Levels of a potential that changes its power, bounded by its classical partition function

In the continuum in three dimensions, H = −∇² + V(r) (ħ = 1, mass ½), with V(r) = 0.5r√(1 + r²). Bound the lowest level E for ℓ = 0, 1, 2, 4, 5, 6 and 10, from integrals of the Boltzmann factor e^(−tV). Errors, in brackets, are relative to the kinetic energy.

Bounds are rounded outwards (lower ones down, upper ones up). Errors come from the printed numbers.

Dividing out r^ℓ makes each of these levels a ground state in D = 3 + 2ℓ dimensions. There the classical partition function is Z = cJ/t^(D/2), with J = ∫r^(D−1) e^(−tV) dr and c = 2^(1−D)/Γ(D/2). Golden–Thompson gives e^(−tE) ≤ Z for every t (Symanzik's bound). One can instead bound the kinetic energy by the density's entropy (log-Sobolev), and then use Gibbs' variational principle. That raises the bound to E ≥ (D ln(e/2) − ln Z)/t, which is exact for an oscillator. For comparison, Hardy's inequality gives E ≥ min[V + 0.25(D − 2)²/r²]. From above, ψ = e^(−tV/2) has the energy ⟨V⟩ + 0.25t²⟨V′²⟩, where V′ = 0.5(1 + 2r²)/√(1 + r²). Integrals are enclosed in interval arithmetic, and errors are measured from the middle of a validated node count's interval.

For ℓ = 0, D = 3, c = 1/(2√π) and 2.333364 < E < 2.333365, with a kinetic energy near 1.07.
- Hardy's inequality gives the minimum of V + 0.25/r², at r ≈ 0.82, so E ≥ 0.9 (134%).
- Symanzik, at t = 1.9: J ≈ 0.3250 and ln Z ≈ −3.352, so E ≥ 1.76 (54%).
- Log-Sobolev, at t = 1.4: J ≈ 0.5623742, so tE is at least about 0.920558 + 2.345808, and E ≥ 2.33311 (0.024%).
- The trial state, at t = 1.4: ⟨V⟩ ≈ 1.25828 and ⟨V′²⟩ ≈ 2.198402, so E ≤ 2.3355 (0.20%).

The log-Sobolev bound in the other sectors:
ℓ | c | t | J | ln Z | lower
1 | 1/(12√π) | 1.407 | 1.1612488 | −3.7614251 | 3.763816 (0.0031%)
2 | 1/(120√π) | 1.41 | 4.0539290 | −5.1627341 | 5.184896 (0.00072%)
4 | 1/(30240√π) | 1.4127 | 125.990737 | −7.95334260 | 8.0191998 (0.000076%)
5 | 1/(665280√π) | 1.413 | 977.533190 | −9.34244416 | 9.4349121 (0.000033%)
6 | 1/(17297280√π) | 1.4134 | 8960.056451 | −10.732879078 | 10.85019907 (0.000016%)
10 | 1/(28158588057600√π) | 1.4139 | 2.267288642×10⁸ | −16.285019220 | 16.50939533 (1.8×10⁻⁶%)

The other two lower bounds, the trial state's upper bound, and the true level with its uncertified kinetic energy:
ℓ | Hardy | Symanzik | trial state | E between | ⟨T⟩
1 | 2.34 (80%) | 2.82 (53%) | 3.76427 (0.022%) | 3.7638720 and 3.7638721 | 1.78
2 | 3.76 (57%) | 3.87 (53%) | 5.185014 (0.0040%) | 5.1849138 and 5.1849139 | 2.48
4 | 6.60 (36%) | 5.96 (53%) | 8.019217 (0.00037%) | 8.01920276 and 8.01920277 | 3.89
5 | 8.02 (31%) | 7.00 (53%) | 9.4349202 (0.00014%) | 9.43491362 and 9.43491364 | 4.60
6 | 9.43 (27%) | 8.04 (53%) | 10.8502034 (0.000066%) | 10.85019989 and 10.85019990 | 5.31
10 | 15.09 (17%) | 12.20 (53%) | 16.50939601 (6.5×10⁻⁶%) | 16.50939547 and 16.50939549 | 8.13

Hardy beats Symanzik for ℓ = 4, 5, 6 and 10, but never beats log-Sobolev here.